The Neumann gap of a polyomino of 17 squares

· · · · A · ·
B · C D E F ·
G H I J K · ·
L · M N O P Q

With ∂ψ/∂n = 0 on the boundary of these 17 unit squares, the continuum −∇² has λ₁ = 0. Bound λ₂. Where does the comparison with a graph lose?

Bounds are rounded outwards (lower ones down, upper ones up). Widths come from the printed bounds.

Let m be the mean of ψ on a square. Over adjacent pairs, Σ(m − m′)² ≤ ∫|∇ψ|², and the variance within the squares is at most ∫|∇ψ|²/π². Adding the variances between and within them gives 1/λ₂ ≤ 1/a + 1/π², where a is the gap of the squares' graph Laplacian.

Dropping CI, EK, IM and KO leaves a tree. Join every pair of squares by its path. By Cauchy–Schwarz, 17/a is at most the largest total length of the paths through one link.

link | smaller side | sizes | each side's summed distances to it | total length
IJ | BGHIL | 5, 12 | 9, 24 | 5×12 + 12×9 + 5×24 = 288
JN | MNOPQ | 5, 12 | 7, 26 | 5×12 + 12×7 + 5×26 = 274
DJ | ACDEF | 5, 12 | 6, 27 | 5×12 + 12×6 + 5×27 = 267
HI | BGHL | 4, 13 | 5, 36 | 4×13 + 13×5 + 4×36 = 261
GH | BGL | 3, 14 | 2, 49 | 3×14 + 14×2 + 3×49 = 217
NO | OPQ | 3, 14 | 3, 39 | 3×14 + 14×3 + 3×39 = 201
DE | AEF | 3, 14 | 2, 40 | 3×14 + 14×2 + 3×40 = 190
OP | PQ | 2, 15 | 1, 53 | 2×15 + 15×1 + 2×53 = 151
PQ | Q | 1, 16 | 0, 68 | 16 + 68 = 84
BG | B | 1, 16 | 0, 64 | 16 + 64 = 80
GL | L | 1, 16 | 0, 64 | 16 + 64 = 80
AE | A | 1, 16 | 0, 55 | 16 + 55 = 71
EF | F | 1, 16 | 0, 55 | 16 + 55 = 71
CD | C | 1, 16 | 0, 44 | 16 + 44 = 60
MN | M | 1, 16 | 0, 44 | 16 + 44 = 60
JK | K | 1, 16 | 0, 37 | 16 + 37 = 53

So a ≥ 17/288 and λ₂ ≥ 0.0586. The full Laplacian has the diagonal (1, 1, 2, 3, 4, 1, 3, 2, 4, 4, 3, 1, 2, 3, 3, 2, 1). With 0.133 taken off it, the pivots are 0.867, 0.867, 1.87, 2.33, 2.28, 0.429, 1.71, 1.28, 2.38, 2.55, 1.09, −0.125, 1.97, 2.03, 1.42, 1.16, 0.0081. Only L's is negative, so a > 0.133 and λ₂ ≥ 0.131. From above, try a bilinear ψ with these corner values:

  ·   ·   ·   ·  −8  −8   ·   ·
 21  22   0  −1  −6  −8  −9   ·
 21  18   5  −1  −6  −8  −9   ·
 21  18   5  −1  −6 −10 −14 −16
 21  22   0  −1  −6 −11 −14 −16

Summed from A to Q, ∫|∇ψ|² = (16 + 46 + 136 + 150 + 24 + 6 + 54 + 1014 + 216 + 150 + 64 + 46 + 136 + 150 + 124 + 76 + 24)/6 = 1216/3, ∫ψ² = (2032 + 15148 + 82 + 516 + 1776 + 2604 + 13716 + 5268 + 252 + 516 + 2056 + 15148 + 82 + 516 + 2512 + 5440 + 8112)/36 = 18944/9 and ∫ψ = −1. Without its mean, ψ gives λ₂ ≤ 0.193. On triangles of diameter h, Crouzeix–Raviart elements with Liu's correction, and conforming linear ones, give these lower and upper bounds:

h | edges | lower | upper | width/upper | time
1 | 116 | 0.149 | 0.193 | 23% | 8 ms
1/2 | 436 | 0.160 | 0.178 | 10% | 20 ms
1/4 | 1688 | 0.1649 | 0.1719 | 4.1% | 40 ms
1/8 | 6640 | 0.1669 | 0.1697 | 1.6% | 0.2 s (also bounding λ₃ to λ₆)

Test each step on an accurate normalized trial state, of energy 0.1682 (uncertified). Its Σ(m − m′)² is 0.136, which is 81% of that energy. Its means carry 98.7% of the norm, and their Rayleigh quotient on the graph is 0.138, against a ≈ 0.134. The largest jumps in m are 0.22 at HI, 0.18 at GH, 0.11 at IJ and 0.083 at NO.